Boundary terms in a cluster bound for the spinless t–V model on the Lieb lattice at n = 1/2

Spinless fermions move on an infinite two-dimensional lattice with sites A, B and C in each cell. Each cell's bonds, with the far end's cell offset in brackets, are A–B, A–C, B–A(1,0), C–A(0,1). Coordination numbers are 4 for A, and 2 for B and C.

  H = Σ_bonds [−t T_ij + V q_i q_j],

with T_ij = c†_i c_j + h.c. and q_i = n_i − ½. Here t = 1 and V = −0.5. There are n = 1/2 fermions per site, or 3/2 per cell, and e is the ground-state energy per site.

Take the cluster B01 B02 C10 A11 B11 C11 A12 B12 C12, with sites numbered 1 to 9 in that order. Sites are named by position, so B10 is site B of cell (1,0). Which equalities between the means of equivalent operators raise its lower bound on e most, starting from equal weights?

Bounds are rounded outwards (lower ones down, upper ones up). Gaps and percentages come from the printed numbers.

Averaging a ground state over the lattice's symmetries keeps its energy and gives equivalent terms equal means. The equivalent sites are B ~ C. So if a cluster operator h has the same total coefficient, for each type of term, as one cell of H, then 3e = ⟨h⟩, which is at least the lowest level λ of h over all sectors of particle number. Particle–hole symmetry makes a chemical potential unnecessary. A cluster's means refer to the lowest state of h, or to a mixture if there are several. The cluster has the bonds 14 27 34 45 46 67 78 79. Equal weights give
  h = −0.5(T_14 + T_27 + T_34 + T_45 + T_46 + T_67 + T_78 + T_79) − 0.25(q_1 q_4 + q_2 q_7 + q_3 q_4 + q_4 q_5 + q_4 q_6 + q_6 q_7 + q_7 q_8 + q_7 q_9),
and e ≥ −0.63076. The largest sector has 126 states. Some of the means that should agree are (uncertified)
  T_14 0.504, T_34 0.504, T_46 0.442.

Upper bounds come from trial states. Uncorrelated sites, filled at random, have energy 0. A Hartree–Fock state in a tripled cell (densities that differ by up to 0.44 on equivalent sites) gives e ≤ −0.60182. Separate strips holding 15/16 of the bonds, in matrix-product states of bond dimension 50, give e ≤ −0.57946. Large domains of trial states with densities 1/3 and 2/3 give e ≤ −0.60588. A gap is the distance from a lower bound to −0.60588, relative to the energy 0.60588 gained over the uncorrelated sites.

If operators F and G are equivalent in the lattice, a multiple of F − G may be added to h, and the best one forces ⟨F⟩ = ⟨G⟩. Below, operators are averaged over the permutations generated by (2 8) and (1 2)(3 9)(4 7)(5 8). For the five types of operator whose means disagree most, among simple ones on up to three orbitals, imposing just the most violated relation gives
  T_34 − T_46, with mean 0.062: e ≥ −0.62997;
  q_6 T_13 − q_1 T_35, with mean 0.043: e ≥ −0.62945;
  q_6 T_15 − q_3 T_15, with mean 0.043: e ≥ −0.62976;
  q_4 T_16 − q_4 T_13, with mean 0.021: e ≥ −0.62986;
  q_4 T_36 − q_4 T_15, with mean 0.021: e ≥ −0.63033.
Each step below makes such trials and keeps the best, reoptimizing all coefficients. An arrow is a translation, and ~ another symmetry.
step | F | G | their sites | ⟨F⟩, ⟨G⟩ before | both after | lower bound | its rise as a share of the starting gap
1 | q_6 T_13 | q_1 T_35 | C11 B01 C10 ~ B01 C10 B11 | −0.114, −0.157 | −0.115 | −0.62945 | 5.3%
2 | T_14 | T_46 | B01 A11 ~ A11 C11 | 0.507, 0.437 | 0.481 | −0.62801 | 5.8%
3 | q_6 T_15 | q_1 T_36 | C11 B01 B11 ~ B01 C10 C11 | −0.053, −0.101 | −0.093 | −0.62749 | 2.1%
4 | q_1 T_35 | q_1 T_56 | B01 C10 B11 ~ B01 B11 C11 | −0.074, −0.098 | −0.085 | −0.62680 | 2.8%
5 | q_4 T_15 | q_4 T_36 | A11 B01 B11 ~ A11 C10 C11 | −0.133, −0.144 | −0.139 | −0.62647 | 1.3%
6 | q_1 q_3 | q_1 q_6 | B01 C10 ~ B01 C11 | 0.062, 0.053 | 0.053 | −0.62632 | 0.6%
7 | q_3 T_15 | q_6 T_15 | C10 B01 B11 ~ C11 B01 B11 | −0.070, −0.081 | −0.090 | −0.62622 | 0.4%
8 | T_34 | T_46 | C10 A11 ~ A11 C11 | 0.495, 0.485 | 0.487 | −0.62614 | 0.3%

At step 4 the largest mismatch, 0.027 between T_34 and T_46, would have gained 0.00019, against 0.00069 for the one kept. Steps 1, 3, 4, 5, 6 and 7 bring in operators that h did not contain. Rounded to three decimals, the final certificate adds to h
  0.244(q_6 T_13 − q_1 T_35) + 0.266(T_14 − T_46) + 0.201(q_6 T_15 − q_1 T_36) + 0.208(q_1 T_35 − q_1 T_56) + 0.147(q_4 T_15 − q_4 T_36) + 0.192(q_1 q_3 − q_1 q_6) + 0.064(q_3 T_15 − q_6 T_15) + 0.049(T_34 − T_46).
With 0, 1, 2, … fermions the lowest levels are about −0.50, −1.32, −1.878, −1.879, −1.878, −1.878, −1.879, −1.878, −1.32, −0.50. The proved minimum gives e ≥ −1.87852/3 ≥ −0.62618. A separate certificate, not shown, has less rounded coefficients, and its own minimum over all particle numbers gives −0.62614.

Optimizing the weights of H's terms imposes 4 relations and gives −0.62864. Whole families add to that:
family | more relations | lower bound | share of that gap closed
+ q_k T_ij | 7 | −0.62613 | 11%
+ q_i q_j | 2 | −0.62662 | 8.9%
+ the families on up to two orbitals together | 2 | −0.62662 | 8.9%
+ the families on up to three orbitals together | 9 | −0.62610 | 11%
The single families' largest mismatches at the optimized weights are q_6 T_13 −0.100 against q_1 T_35 −0.146; q_1 q_3 0.104 against q_1 q_6 0.065.
The last row took 0.4 s from a warm start, and the eight chosen relations reach 99.1% of its gain over their starting point.

The gap 0.02022 of the best bound splits among the terms of H by the difference of their uncertified means:
term | coefficient per site | mean in the bound | in the best trial state | part of the gap
T_ij | −4/3 | 0.4872 | 0.4757 | 0.015
q_i q_j | −2/3 | −0.0352 | −0.0426 | 0.005

Result: −0.62610 ≤ e ≤ −0.60588, a gap of 3.3%. The lower bound comes from adding the families on up to three orbitals together, by a separate certificate that is not shown.